Ground state of 10 particles with the Riesz repulsion 1/r² in a 2D quartic trap

10 identical classical particles move in 2 dimensions, each with the energy U = ρ⁴/4 at distance ρ from the centre. Each of the 45 pairs adds v = 1/r², with r the straight-line distance. Enclose the lowest energy E₀ over all configurations.

Bounds, including the cost of any other n, are rounded outwards (lower ones down, upper ones up). Gaps come from the printed bounds.

The tangent in r² at r = 1.88 gives v ≥ 0.56586 − 0.080052r² (rounded outwards). As Σ_pairs r² ≤ 10 Σρ², each particle is left with U − 0.80052ρ² ≥ −0.64084, and E₀ ≥ 19.05. A regular 10-gon at ρ = 1.42 has the distances 0.878, 1.669, 2.298, 2.701, 2.84. Unrounded, they give v = 1.2984, 0.35886, 0.18943, 0.13707, 0.12398, with U = 1.016467, so E₀ ≤ 30.63.

The best of 600 numerical descents (2 mirror lines), with its particles grouped by ρ, and with distances and energies from the unrounded positions:
particles | ρ | azimuths φ (°) | nearest r | ΣU | Σv within
2 | 0.514 | 112 292 | 1.028 | 0.0349 | 0.9466
8 | 1.42 to 1.52 | 0 44 88 136 180 224 268 316 | 1.06 to 1.07 | 9.4127 | 9.7351
Pairs between rows add 8.2133. The total, verified and rounded up, gives E₀ ≤ 28.3426.

Let K(x, x′) = Σ_m K_m(ρ, ρ′) cos m(φ − φ′). If each K_m is a positive semidefinite form in a few functions of ρ, then Σ_ij K, with i = j included, is a sum of squares. Subtracting it and sharing the one-body terms among the pairs gives E₀ ≥ 45 min [v − 2K(x, x′) + W(x) + W(x′)] with W = [U − K(x, x)]/9. With functions adapted to the trial configuration above, a semidefinite program picks K at sampled positions, and the minimum is then bounded rigorously on small cells, and far out by the growth of U. Its dual, the relaxed optimum, is a pair distribution that no configuration need have. The table gives its (uncertified) particle count and mean ρ in zones cut midway between the rows above, omitting zones with under 0.01 and merging neighbours whose means nearly coincide. Gaps are relative to 10a|v′(a)| = 17.8, with a = 1.06 the median nearest distance.
functions for m = 0, 1, … | relaxed optimum | lower bound | gap | seconds
3 1 1 | 10 at 1.3 | 22.78 | 31% | 6.0
3 2 1 1 1 | 1.93 at 0.84, 8.07 at 1.35 | 26.40 | 11% | 5.4
5 3 2 2 2 1 1 | 1.51 at 0.41, 8.49 at 1.44 | 27.966 | 2.1% | 7.9
6 4 4 3 3 3 2 2 1 1 1 | 1.9 at 0.49, 8.1 at 1.47 | 28.3204 | 0.12% | 14
8 6 6 5 5 4 4 3 3 3 2 2 2 1 1 | 2 at 0.51, 8 at 1.47 | 28.3369 | 0.032% | 12

A harmonic costs nothing on a thin ring where its own sum vanishes. On the trial's largest row, the unrounded angles give Σ_ij cos m(φ − φ′) = 0, 0.03, 0, 0.02, 0, 0.23, 0, 63.03, 0, 0.75, 0, 0.21, 0, 1.15 for m = 1 to 14. Most of the best kernel's gap of 0.0057 is lost in passing from sampled positions to whole cells.

The number n of particles with ρ < 0.9375 is 2 in the trial and 2 in the best kernel's relaxed optimum. Once n is fixed, pairs with two, one or no particles there can have separate minima. For n = 2 a new kernel gives 1 × 0.6210275 + 16 × 0.6381662 + 28 × 0.6252381 ≥ 28.3383. One more kernel is made for n = 0 to 1 together and one for n = 3 to 10 together (36 s in all), and each n takes the best bound from any kernel, the earlier ones included:
n | E, at least
0 | 28.8230
1 | 28.4713
2 | 28.3383
3 | 28.6495
4 | 29.0154
5 to 10 | 29.3833
Every ground state thus has n = 2, and any other n costs at least 0.12 more. In all, 28.3383 ≤ E₀ ≤ 28.3426, a gap of 0.024% against the tangent's 52%.